Effective mass along ∇y from the ground state's density, in a rectangular lattice with plane group pm

In the infinite continuum, H = −∇² + (∇²√ρ)/√ρ has ground state √ρ, where

ρ = 1 + 0.15 C₁ + 0.35 C₂ − 0.35 C₃
C₁ = sin y
C₂ = cos x cos y
C₃ = cos x sin y

The coordinates are the phases of the reciprocal basis vectors, in which ∇² = ∂x² + 2∂y². For small k along ∇y the lowest band is φ|k|². Bound φ = m/m*, which is also a mean-field condensate's superfluid fraction at this density.

Bounds are rounded outwards (lower ones down, upper ones up). Percentages come from the printed numbers.

For periodic u, the state √ρ exp(iκ(y + u)) has energy κ²J, where J = ⟨ρ|∇(y + u)|²⟩ is a mean over the cell. The best u is exact to order κ², so φ = min J/2. Subdividing the cell proves 0.38 ≤ ρ ≤ 1.62, so φ ≥ 0.38. By Cauchy–Schwarz, any conserved current also gives a lower bound. A uniform one gives φ ≥ 1/⟨1/ρ⟩ ≥ 0.91, and straight streamlines (Leggett) the mean of each line's harmonic mean, φ ≥ 0.92. At fixed y, ρ averages to 1 + 0.15 sin y, so the best u(y) gives the harmonic mean of that, φ ≤ 0.989.

Any u has a residual r = ∇·ρ∇(y + u), and correcting it would lower J by exactly ⟨r (−∇·ρ∇)⁻¹ r⟩. Replacing ρ there by its extremes puts the minimum between J − R/0.38 and J − R/1.62, where R = ⟨r (−∇²)⁻¹ r⟩. These eleven waves are needed, with −∇²f = tf:

wave | t | mean square
f₁ = cos y | 2 | 1/2
f₂ = cos x cos y | 3 | 1/4
f₃ = cos x sin y | 3 | 1/4
f₄ = cos x | 1 | 1/2
f₅ = cos 2x | 4 | 1/2
f₆ = cos 2y | 8 | 1/2
f₇ = sin 2y | 8 | 1/2
f₈ = cos x cos 2y | 9 | 1/4
f₉ = cos x sin 2y | 9 | 1/4
f₁₀ = cos 2x cos 2y | 12 | 1/4
f₁₁ = cos 2x sin 2y | 12 | 1/4

∇y·∇C₁ = 2 f₁, ∇y·∇C₂ = −2 f₃ and ∇y·∇C₃ = 2 f₂. So u = 0 has r = 0.3 f₁ − 0.7 f₂ − 0.7 f₃ and R = 0.3²×(1/2)/2 + 0.7²×(1/4)/3 + 0.7²×(1/4)/3 ≈ 0.1042, giving 0.862 ≤ φ ≤ 0.968, which gains nothing from below. Next vary u in f₁, f₂ and f₃.

−∇·(C₁∇f₁) = 2 f₇
−∇·(C₂∇f₁) = 2 f₈
−∇·(C₃∇f₁) = 2 f₉
−∇·(C₁∇f₂) = (5/2) f₉
−∇·(C₂∇f₂) = (1/2) f₅ + f₆ + (3/2) f₁₀
−∇·(C₃∇f₂) = f₇ + (3/2) f₁₁
−∇·(C₁∇f₃) = (1/2) f₄ − (5/2) f₈
−∇·(C₂∇f₃) = f₇ + (3/2) f₁₁
−∇·(C₃∇f₃) = (1/2) f₅ − f₆ − (3/2) f₁₀

With coefficients c₁, c₂ and c₃, J = 2 − 0.3 c₁ + 0.35 c₂ + 0.35 c₃ + c₁² + 0.75 c₂² + 0.75 c₃². Near its minimum, u = 0.15 f₁ − 0.23 f₂ − 0.23 f₃ has J ≈ 1.89585 and
r = −0.01 f₂ − 0.01 f₃ + 0.01725 f₄ + 0.161 f₆ − 0.045 f₇ − 0.19125 f₈ + 0.19125 f₉ + 0.2415 f₁₀.
Then R ≈ 0.00516 (its largest parts being 31% from f₆, 24% from f₁₀ and 20% from f₉), so 0.9411 ≤ φ ≤ 0.9464. The best u has the symmetry of ∇y·∇ρ, and all such waves up to a cutoff give:

symmetrized waves in u | J/2 ≤ | φ ≥ | φ ≤ | width/(1 − φ) | time
5 with t ≤ 3 | 0.9479 | 0.9411 | 0.9463 | 9.4% | 1 ms
13 with t ≤ 9 | 0.9459 | 0.9437 | 0.9454 | 3.1% | 0.9 ms
30 with t ≤ 24 | 0.944916 | 0.944838 | 0.944898 | 0.11% | 5 ms
71 with t ≤ 57 | 0.94488033 | 0.94487935 | 0.94488011 | 0.0014% | 2 ms

So 1.05833532 ≤ m*/m ≤ 1.05833618. Second order in ρ − 1 gives 1 − 0.1042/2, which is provably too high, by about 5.5% of 1 − φ. Along ∇x, φ lies in [0.9788, 0.9789], so that direction is lighter.

Changing the modulation gives:

ρ | second order | certified φ
1 + 0.075 C₁ + 0.175 C₂ − 0.175 C₃ | 0.9870 | [0.9868, 0.9869]
1 + 0.35 C₂ − 0.35 C₃ | 0.9592 | [0.9575, 0.9576]
1 + 0.15 C₁ − 0.35 C₃ | 0.9683 | [0.9670, 0.9671]
1 + 0.15 C₁ + 0.35 C₂ | 0.9683 | [0.9675, 0.9676]